Three strictly correlated electrons in an exponential dot with a Gaussian core

In the continuous plane, three electrons have a density ρ that is the sum of a part ∝ exp(−r²), holding 1, and a part ∝ exp(−0.4r), holding 2. Pairs at distance d repel with w = 1/d. V is the least mean repulsion of any plan, a joint distribution of the 3 positions with density ρ.

Bounds on V and on integrals are rounded outwards (lower ones down, upper ones up), and percentages come from the printed numbers. The tangent's constant term is rounded down.

For a closed-form bound, project each position stereographically to a unit vector X in three dimensions, with r = 2.3 on the equator. Then 1/d = cc′/|X − X′| for c² = 4.6/(5.29 + r²). By its tangent in |X − X′|² near 1.75², 1/|X − X′| is at least 0.6705 + 0.1866 X·X′. The pair sums are squares of Σc and ΣcX less self-terms, and a mean square is at least the squared mean. With ∫ρc ≥ 1.821, ∫ρc² ≤ 1.300 and |∫ρcX| ≥ 0.50, this gives V ≥ ½[0.6705(1.821² − 1.300) + 0.1866(0.50² − 1.300)] ≥ 0.577.

Upper bounds. The mean number N(r) within r is 1, 2 at r = 1.29, 4.20. Cut ρ into 1200 thin annuli of equal weight, deal them into 400 equally likely configurations, optimize each one's angles and rotate it at random. Placing electrons at N(r) = t, 1 + t, 2 + t for 0 < t < 1 gives V ≤ 0.631060, the zigzag t, 2 − t, 2 + t gives 0.580970, and annealing the deal gives 0.580969 (1 s).

Lower bounds. Suppose w ≥ g = u(r) + u(r′) + Σ_{l≤L} K_l(r, r′) cos lθ at all radii and mutual angles θ, where each kernel K_l is positive semidefinite. Summed over all pairs and self-pairs, its term is a sum of squared multipole moments, which average at least those of ρ (zero for l > 0). So V ≥ 2∫ρu + ½∬ρρK₀ − ½Σ∫ρK_l(r, r). A semidefinite program finds g in 18 radial splines, and interval arithmetic checks it everywhere, lowering it slightly where needed. Gaps to the best plan are relative to its repulsion:
L | unknowns | V ≥ | gap | time | g at r = r′ = 2.4
0 | 171 | 0.554841 | 4.5% | 4 s | 0.208
1 | 342 | 0.580725 | 0.042% | 6 s | 0.273 + 0.072 cos θ
2 | 513 | 0.580752 | 0.037% | 9 s | 0.272 + 0.068 cos θ + 0.001 cos 2θ
3 | 684 | 0.580759 | 0.036% | 9 s | 0.272 + 0.068 cos θ + 0.001 cos 2θ
Terms of g under 0.0005 in size are left out.

So 0.580759 ≤ V ≤ 0.580969. What follows is uncertified.

The bound's derivative approximates the Kantorovich potential v = δV/δρ; a trap −v would balance the repulsion. The last three columns are averages over the best plan, for an electron at r and for the count within r:
r | N(r) | ρ | v − v(9.7) | r² × outward force | distance to nearest neighbour | count's variance
0.44 | 0.20 | 0.30 | 0.613 | 0.01 | 3.8 | 0.16
0.84 | 0.60 | 0.19 | 0.583 | 0.07 | 2.9 | 0.24
1.2 | 0.93 | 0.11 | 0.536 | 0.21 | 2.6 | 0.06
1.6 | 1.19 | 0.051 | 0.477 | 0.38 | 2.7 | 0.16
2.4 | 1.50 | 0.021 | 0.373 | 0.65 | 3.1 | 0.25
3.4 | 1.79 | 0.013 | 0.275 | 0.98 | 3.8 | 0.17
4.6 | 2.10 | 0.0081 | 0.186 | 1.33 | 4.5 | 0.09
6.1 | 2.40 | 0.0044 | 0.107 | 1.61 | 5.8 | 0.24
9.7 | 2.80 | 0.0011 | 0 | 1.91 | 9.4 | 0.16

How closely the rounded series for g follow w at r = r′ = 2.4:
θ | w | L = 1 | L = 2 | L = 3
15° | 1.596 | 0.343 | 0.339 | 0.339
30° | 0.805 | 0.335 | 0.331 | 0.331
45° | 0.544 | 0.324 | 0.320 | 0.320
60° | 0.417 | 0.309 | 0.306 | 0.306
75° | 0.342 | 0.292 | 0.289 | 0.289
90° | 0.295 | 0.273 | 0.271 | 0.271
105° | 0.263 | 0.254 | 0.254 | 0.254
120° | 0.241 | 0.237 | 0.238 | 0.238
150° | 0.216 | 0.211 | 0.214 | 0.214
180° | 0.208 | 0.201 | 0.205 | 0.205

Each program's dual is a relaxed pair distribution. In any plan 3 + 2⟨Σ_{i<j} cos lθ⟩ is a mean square, but these distributions need to keep it nonnegative only for l ≤ L:
l | L = 1 | L = 2 | L = 3 | plan
1 | 0.6 | 0.6 | 0.6 | 0.6
2 | 2.9 | 3 | 3 | 2.9
3 | 1.5 | 1.7 | 1.7 | 1.6
4 | 3 | 3 | 3 | 2.4
5 | 2.4 | 2.2 | 2.5 | 5
6 | 6 | 6 | 6 | 4

Some of the plan's configurations, as radii and angles from the outermost, with their repulsion before rounding:
4.7 at 0°, 3.7 at 154°, 0.30 at 287°: repulsion 0.591
5.5 at 0°, 3.1 at 143°, 0.55 at 294°: repulsion 0.589
6.8 at 0°, 2.4 at 139°, 0.75 at 302°: repulsion 0.592
8.5 at 0°, 1.8 at 128°, 0.94 at 298°: repulsion 0.589
12 at 0°, 1.4 at 109°, 1.2 at 284°: repulsion 0.551